Chiral 4-state clock chain, with J₁, J₂, J₃, D₁ and D₃

An infinite chain has angles φ that are multiples of 90°. The energy is the sum over i of w = J₁·cos(φᵢ − φᵢ₋₁) + J₂·cos(φᵢ − φᵢ₋₂) + J₃·cos(φᵢ − φᵢ₋₃) + D₁·cos(φᵢ − φᵢ₋₁ − 90°) + D₃·cos(φᵢ − φᵢ₋₃ − 90°). Bound the least energy per site, E₀, over all sequences, for (J₁, J₂, J₃, D₁, D₃) = (1, 2, 1, 2, 2), (3, 3, 8, −5, 3) and (5, −8, −3, −3, −6).

Only the turns φᵢ − φᵢ₋₁ matter. Write each as a digit, in units of 90°. A sequence is a walk v → v′ on 16 states, the last two symbols, and w(x) is the cost of appending x. For any function u, u(v′) − u(v) telescopes, so E₀ ≥ min [w + u(v′) − u(v)] over all steps. Any cycle's mean cost is an upper bound, and the best u reaches the minimum mean cycle.

For (1, 2, 1, 2, 2), no step is cheaper than appending 3 to 13, so E₀ ≥ −2 − 2 − 2 = −6. Howard's policy iteration chooses one step p from each state, at first the cheapest. It keeps the best cycle, reroutes the states that miss it, and solves u(v) = w − (cycle mean) + u(v′) along p. The next round takes the steps of least w + u(v′). The table gives each round's p, after rerouting, and its u.

v | w(0) | w(1) | w(2) | w(3) | p₁ | u₁ | p₂ | u₂ | p₃ | u₃
00 | 4 | 4 | −4 | −4 | 2 | 8/3 | 3 | 2/3 | 3 | 2/3
01 | 3 | −1 | −3 | 1 | 2 | 2/3 | 2 | 2/3 | 2 | 2/3
02 | −2 | 0 | 2 | 0 | 0 | 4 | 0 | 4 | 0 | 4
03 | −1 | 5 | 1 | −5 | 3 | 2 | 3 | 2 | 3 | 2
10 | 5 | 1 | −5 | −1 | 2 | 5/3 | 2 | 5/3 | 2 | 5/3
11 | 0 | −2 | 0 | 2 | 2 | 11/3 | 2 | 11/3 | 2 | 11/3
12 | −3 | 3 | 3 | −3 | 3 | 1 | 3 | 1 | 3 | 1
13 | 2 | 6 | −2 | −6 | 2 | 7/3 | 3 | 1 | 3 | 1
20 | 2 | 0 | −2 | 0 | 1 | 10/3 | 1 | 10/3 | 1 | 10/3
21 | −1 | 1 | 1 | −1 | 0 | 10/3 | 0 | 10/3 | 3 | 8/3
22 | 0 | 4 | 0 | −4 | 3 | 0 | 3 | 0 | 3 | 0
23 | 3 | 3 | −3 | −3 | 2 | 4/3 | 2 | 4/3 | 2 | 4/3
30 | 1 | 3 | −1 | −3 | 3 | 5/3 | 3 | 5/3 | 3 | 5/3
31 | 2 | 2 | −2 | −2 | 2 | 5/3 | 2 | 5/3 | 2 | 5/3
32 | 1 | 1 | −1 | −1 | 2 | 5/3 | 2 | 5/3 | 2 | 5/3
33 | 0 | 2 | 0 | −2 | 2 | 13/3 | 2 | 13/3 | 2 | 13/3

Gaps are relative to the full range of the energy per site, from the minimum to the maximum mean cycle, 20/3.
Round 1: repeating (322) gives E₀ ≤ −8/3. The worst step, 00 → 03, gives E₀ ≥ −4 + 2 − 8/3 = −14/3, a gap of 30%.
Round 2: repeating (322) gives E₀ ≤ −8/3. The worst step, 21 → 13, gives E₀ ≥ −1 + 1 − 10/3 = −10/3, a gap of 10%.
Round 3: repeating (322) gives E₀ ≤ −8/3. Take u = u₃. Then no excess Δ = w + u(v′) − u(v) + 8/3 is negative:

v | u | Δ(0) | Δ(1) | Δ(2) | Δ(3)
00 | 2/3 | 20/3 | 20/3 | 2 | 0
01 | 2/3 | 20/3 | 14/3 | 0 | 4
02 | 4 | 0 | 4/3 | 2/3 | 0
03 | 2 | 4/3 | 22/3 | 10/3 | 0
10 | 5/3 | 20/3 | 8/3 | 0 | 2
11 | 11/3 | 2/3 | 2/3 | 0 | 2
12 | 1 | 2 | 22/3 | 14/3 | 0
13 | 1 | 16/3 | 28/3 | 4/3 | 0
20 | 10/3 | 2 | 0 | 4/3 | 4/3
21 | 8/3 | 2/3 | 14/3 | 2 | 0
22 | 0 | 6 | 28/3 | 8/3 | 0
23 | 4/3 | 6 | 6 | 0 | 8/3
30 | 5/3 | 8/3 | 14/3 | 4 | 0
31 | 5/3 | 14/3 | 20/3 | 0 | 0
32 | 5/3 | 16/3 | 14/3 | 0 | 4/3
33 | 13/3 | 0 | 2 | 0 | 2/3

Δ vanishes along 33 → 30 → 03 → 33, which repeats (033), so E₀ = (J₁ − J₂ − 3J₃ − 2D₁)/3 = −8/3. The only other such cycle, (223), shares no state with it, so there is no residual entropy. Now vary D₁ alone. As E₀ is concave, certificates at the crossings and limits (not shown) prove the whole table.

a ground state | E₀ | range
(1) | D₁ − 4 | D₁ ≤ 3/2
(223) | (−6 − D₁)/3 | 3/2 ≤ D₁ ≤ 2
(033) | (−4 − 2D₁)/3 | 2 ≤ D₁ ≤ 4
(3) | −D₁ | D₁ ≥ 4

For (3, 3, 8, −5, 3), no step is cheaper than appending 1 to 01, so E₀ ≥ −3 − 8 − 5 = −16.

v | w(0) | w(1) | w(2) | w(3) | p₁ | u₁ | p₂ | u₂ | p₃ | u₃
00 | 14 | −2 | −14 | 2 | 2 | −2 | 2 | 4 | 2 | 4
01 | 6 | −16 | −6 | 16 | 1 | −5 | 1 | 0 | 1 | 0
02 | −8 | −8 | 8 | 8 | 0 | 1 | 0 | 20/3 | 0 | 20/3
03 | 0 | 6 | 0 | −6 | 3 | 20 | 2 | 58/3 | 2 | 58/3
10 | 9 | −13 | −9 | 13 | 1 | −7 | 1 | −5/3 | 1 | −5/3
11 | −5 | −11 | 5 | 11 | 1 | 0 | 0 | 14/3 | 0 | 14/3
12 | −3 | 3 | 3 | −3 | 0 | 6 | 0 | 35/3 | 0 | 35/3
13 | 11 | 1 | −11 | −1 | 2 | 2 | 2 | 25/3 | 2 | 25/3
20 | −2 | −8 | 2 | 8 | 1 | −2 | 1 | 10/3 | 1 | 10/3
21 | 0 | 0 | 0 | 0 | 0 | 4 | 0 | 29/3 | 0 | 29/3
22 | 8 | −2 | −8 | 2 | 1 | 13 | 1 | 19 | 1 | 19
23 | 6 | −10 | −6 | 10 | 1 | 7 | 1 | 40/3 | 1 | 37/3
30 | 3 | 3 | −3 | −3 | 2 | 9 | 2 | 15 | 1 | 43/3
31 | 11 | −5 | −11 | 5 | 2 | 6 | 2 | 12 | 1 | 11
32 | 3 | −13 | −3 | 13 | 1 | 2 | 1 | 8 | 1 | 8
33 | −5 | −5 | 5 | 5 | 0 | 15 | 1 | 55/3 | 1 | 52/3

Gaps are relative to the full range, 76/3.
Round 1: repeating (1) gives E₀ ≤ −11. The worst step, 03 → 32, gives E₀ ≥ 2 − 20 = −18, a gap of 28%.
Round 2: repeating (101) gives E₀ ≤ −34/3. The worst step, 31 → 11, gives E₀ ≥ −5 + 14/3 − 12 = −37/3, a gap of 3.9%.
Round 3: repeating (101) gives E₀ ≤ −34/3. Take u = u₃. Then no excess Δ = w + u(v′) − u(v) + 34/3 is negative:

v | u | Δ(0) | Δ(1) | Δ(2) | Δ(3)
00 | 4 | 76/3 | 16/3 | 0 | 86/3
01 | 0 | 47/3 | 0 | 17 | 107/3
02 | 20/3 | 0 | 19/3 | 95/3 | 25
03 | 58/3 | 19/3 | 9 | 0 | 10/3
10 | −5/3 | 26 | 0 | 32/3 | 136/3
11 | 14/3 | 0 | 1/3 | 70/3 | 26
12 | 35/3 | 0 | 37/3 | 65/3 | 9
13 | 25/3 | 85/3 | 15 | 0 | 58/3
20 | 10/3 | 10 | 0 | 50/3 | 106/3
21 | 29/3 | 0 | 19/3 | 40/3 | 10
22 | 19 | 11/3 | 0 | 10/3 | 20/3
23 | 37/3 | 58/3 | 0 | 1 | 79/3
30 | 43/3 | 4 | 0 | 2/3 | 40/3
31 | 11 | 29/3 | 0 | 1 | 41/3
32 | 8 | 29/3 | 0 | 58/3 | 86/3
33 | 52/3 | 10/3 | 0 | 7 | 49/3

Δ vanishes along 11 → 10 → 01 → 11, which repeats (011), so E₀ = (J₁ − J₂ − 3J₃ + 2D₁)/3 = −34/3. No other cycle ties. A cheapest fault, …(011) 1 (011)…, pays 1/3 on 11 → 11. Now vary D₁ alone.

a ground state | E₀ | range
(1) | D₁ − 6 | D₁ ≤ −6
(011) | (2D₁ − 24)/3 | −6 ≤ D₁ ≤ 0
(033) | (−24 − 2D₁)/3 | 0 ≤ D₁ ≤ 24
(3) | −D₁ | D₁ ≥ 24

For (5, −8, −3, −3, −6), no step is cheaper than appending 2 to 12, so E₀ ≥ −5 − 8 − 6 = −19.

v | w(0) | w(1) | w(2) | w(3) | p₁ | u₁ | p₂ | u₂ | p₃ | u₃ | p₄ | u₄
00 | −6 | −9 | 6 | 9 | 1 | −5 | 1 | 16 | 1 | 16 | 1 | 16
01 | −1 | 8 | 1 | −8 | 3 | −6 | 3 | 12 | 3 | 12 | 3 | 12
02 | 16 | 3 | −16 | −3 | 2 | −6 | 2 | 3 | 2 | 3 | 2 | 3
03 | 11 | −14 | −11 | 14 | 1 | −5 | 1 | 10 | 1 | 10 | 1 | 10
10 | −9 | 0 | 9 | 0 | 0 | −4 | 0 | 20 | 0 | 20 | 0 | 20
11 | 8 | 11 | −8 | −11 | 3 | −9 | 3 | 9 | 2 | 5 | 2 | 5
12 | 19 | −6 | −19 | 6 | 2 | −9 | 2 | 0 | 2 | 0 | 2 | 0
13 | 2 | −17 | −2 | 17 | 1 | −8 | 1 | 7 | 1 | 7 | 1 | 7
20 | 0 | 3 | 0 | −3 | 3 | 2 | 3 | 20 | 2 | 16 | 2 | 16
21 | 11 | 2 | −11 | −2 | 2 | −10 | 2 | 2 | 2 | 2 | 2 | 2
22 | 10 | −9 | −10 | 9 | 2 | 0 | 1 | 6 | 1 | 6 | 1 | 6
23 | −1 | −8 | 1 | 8 | 1 | 1 | 1 | 16 | 1 | 16 | 1 | 16
30 | 3 | −6 | −3 | 6 | 1 | −2 | 1 | 19 | 2 | 13 | 2 | 13
31 | 2 | −1 | −2 | 1 | 2 | −1 | 2 | 11 | 2 | 11 | 2 | 11
32 | 7 | 0 | −7 | 0 | 2 | 3 | 1 | 15 | 2 | 12 | 2 | 12
33 | 8 | −5 | −8 | 5 | 2 | 5 | 1 | 19 | 1 | 19 | 2 | 17

Gaps are relative to the full range, 24.
Round 1: repeating (2) gives E₀ ≤ −10. The worst step, 22 → 21, gives E₀ ≥ −9 − 10 = −19, a gap of 38%.
Round 2: repeating (212) gives E₀ ≤ −13. The worst step, 30 → 02, gives E₀ ≥ −3 + 3 − 19 = −19, a gap of 25%.
Round 3: repeating (212) gives E₀ ≤ −13. The worst step, 33 → 32, gives E₀ ≥ −8 + 12 − 19 = −15, a gap of 8.3%.
Round 4: repeating (212) gives E₀ ≤ −13. Take u = u₄. Then no excess Δ = w + u(v′) − u(v) + 13 is negative:

v | u | Δ(0) | Δ(1) | Δ(2) | Δ(3)
00 | 16 | 7 | 0 | 6 | 16
01 | 12 | 20 | 14 | 2 | 0
02 | 3 | 42 | 15 | 0 | 23
03 | 10 | 27 | 0 | 4 | 34
10 | 20 | 0 | 5 | 5 | 3
11 | 5 | 36 | 24 | 0 | 4
12 | 0 | 48 | 9 | 0 | 35
13 | 7 | 21 | 0 | 16 | 40
20 | 16 | 13 | 12 | 0 | 4
21 | 2 | 42 | 18 | 0 | 16
22 | 6 | 33 | 0 | 3 | 32
23 | 16 | 9 | 0 | 10 | 22
30 | 13 | 19 | 6 | 0 | 16
31 | 11 | 24 | 6 | 0 | 10
32 | 12 | 24 | 3 | 0 | 17
33 | 17 | 17 | 2 | 0 | 18

Δ vanishes along 22 → 21 → 12 → 22, which repeats (122), so E₀ = (J₂ + D₁ + 3D₃ − 2J₁)/3 = −13. No other cycle ties. A cheapest fault, …(122) 2 (122)…, pays 3 on 22 → 22. Now vary D₁ alone.

a ground state | E₀ | range
(1) | 14 + D₁ | D₁ ≤ −48
(112) | (2D₁ − 6)/3 | −48 ≤ D₁ ≤ −30
(122) | (D₁ − 36)/3 | −30 ≤ D₁ ≤ 6
(2) | −10 | 6 ≤ D₁ ≤ 12
(3) | 2 − D₁ | D₁ ≥ 12